Two-mode Dicke model of 2 + 5 qubits with a diamagnetic term and a direct dipole coupling

Qubits with Pauli matrices X, Y, Z form groups of N = 2 and 5, and Σₛ sums over group s. They couple to two untruncated modes through q = a + a†, q′ = b + b† and yₛ = ΣₛXᵢ/√Nₛ. In units of a's quantum,
H = a†a + 2.25b†b + 0.125Σ₁Zᵢ + 0.75Σ₂Zᵢ + 0.1q² + 0.6qy₁ + 0.5qy₂ − 0.6q′y₁ + 0.4q′y₂ − 0.1y₁².
Enclose the ground energy E over all spin sectors, and ⟨q²⟩.

Bounds are rounded outwards (lower ones down, upper ones up), and product states' energies are rounded up. Gaps come from the printed numbers.

With |A|² = A†A, a†a = |a − a†|²/4 + q²/4 − 1/2, so the commuting coordinates x = (q, q′, y₁, y₂) have the potential xᵀKx/4, with K = [1.4, 0, 1.2, 1; 0, 2.25, −1.2, 0.8; 1.2, −1.2, −0.4, 0; 1, 0.8, 0, 0]. The qubits' splittings are Δ = 0.25, 1.5. If each group were an oscillator (Holstein–Primakoff), the squared frequencies would be the eigenvalues of diag(1, 2.25, 0.25, 1.5)(K + diag(0, 0, 0.25, 1.5)), so z⁴ − 8.675z³ + 16.47140625z² + 0.9336796875z − 2.9153671875 = 0 and z ≈ −0.404, 0.442, 2.79, 5.84. A negative root means that ⟨X⟩ = 0 is unstable at large N, so there is no estimate. A product state with ⟨X⟩ = 0.993, 0.416, and each mode in its best Gaussian state, gives E ≤ −4.866. Ritz's method on 8928 permutation-symmetric states about ⟨X⟩ = 0 gives E ≤ −4.995, a gain of C ≈ 0.129.

From below, subtract |A|²/4 for one operator A on each mode and each qubit, as if the ground state were a Gaussian in x.
For a: A = (a − a†) + 1.083q − 0.033q′ + 1.134y₁ + 0.437y₂. Its commutator leaves (1.083 − 1)/2 = 0.0415.
For b: A = 1.5(b − b†) − 0.049q + 1.478q′ − 0.748y₁ + 0.352y₂. Its commutator leaves (2.217 − 2.25)/2 = −0.0165.
For a qubit of group 1: A = −icY + 1.527(X − y₁/√2) + (0.108q − 0.047q′ + 0.212y₁ − 0.017y₂)/√2. Its own X has the weight 1.527 + (0.212 − 1.527)/2 = 0.8695, so c = 0.25/0.8695 ≈ 0.28752 makes the commutator supply 0.125Z. In the sum over the group, Σ(X − y/√N)² = N − y² and its cross terms cancel, so the group costs 2(c² + 1.527²)/4 ≤ 1.208.
For a qubit of group 2: A = −icY + 1.314(X − y₂/√5) + (0.46q + 0.247q′ − 0.193y₁ + 1.187y₂)/√5. Its own X has the weight 1.314 + (1.187 − 1.314)/5 = 1.2886, so c = 1.5/1.2886 ≈ 1.1641, and the cost is 5(c² + 1.314²)/4 ≤ 3.853.
Let W's rows be the linear forms in x that end each A. What is left of K is
K + diag(0, 0, 1.527², 1.314²) − WᵀW = [0.001446, −0.000383, 0.00111, −0.000207; −0.000383, 0.001209, 0.000601, 0.000177; 0.00111, 0.000601, 0.004076, 0.000433; −0.000207, 0.000177, 0.000433, 0.002465].
That is positive semidefinite, with the nonzero pivots 0.0014, 0.0011, 0.0025, 0.0023, so E ≥ 0.0415 − 0.0165 − 1.208 − 3.853 = −5.036.

With more digits, and with parts of W left out:
restriction | lower bound | gap/C | time
no x in the modes' A (adiabatic) | −6.584 | 12 | 20 ms
W diagonal | −6.310 | 10 | 20 ms
no q or q′ in the qubits' A | −5.152 | 1.2 | 20 ms
no y in the modes' A | −5.698 | 5.4 | 20 ms
no restriction | −5.030 | 0.27 | 20 ms

Re-optimized squares give H + 0.05q² ≥ −4.853 and H − 0.05q² ≥ −5.295. Subtracting E ≤ −4.995 and dividing shows 2.84 ≤ ⟨q²⟩ ≤ 6 in the ground state, where a's vacuum has 1.

With one thing changed, and C taken afresh in each row:
change | product state's ⟨X⟩ | its energy | oscillator estimate | E | gap/C
mode–qubit couplings × 0.25 | 0.572, 0.007 | −4.01331 | unstable | [−4.06942, −4.06868] | 0.013
× 0.5 | 0.917, 0.05 | −4.1214 | unstable | [−4.2138, −4.2081] | 0.066
× 0.75 | 0.978, 0.157 | −4.384 | unstable | [−4.507, −4.490] | 0.16
× 1.5 | 0.999, 0.862 | −7.299 | unstable | [−7.453, −7.357] | 1.7
× 2 | 1, 0.956 | −11.712 | unstable | [−11.824, −11.736] | 3.7
each N × 4 | 0.994, 0.416 | −19.737 | unstable | [−19.887, −19.856] | 0.26
each N × 20 | 0.994, 0.416 | −99.046 | unstable | [−99.195, −99.165] | 0.25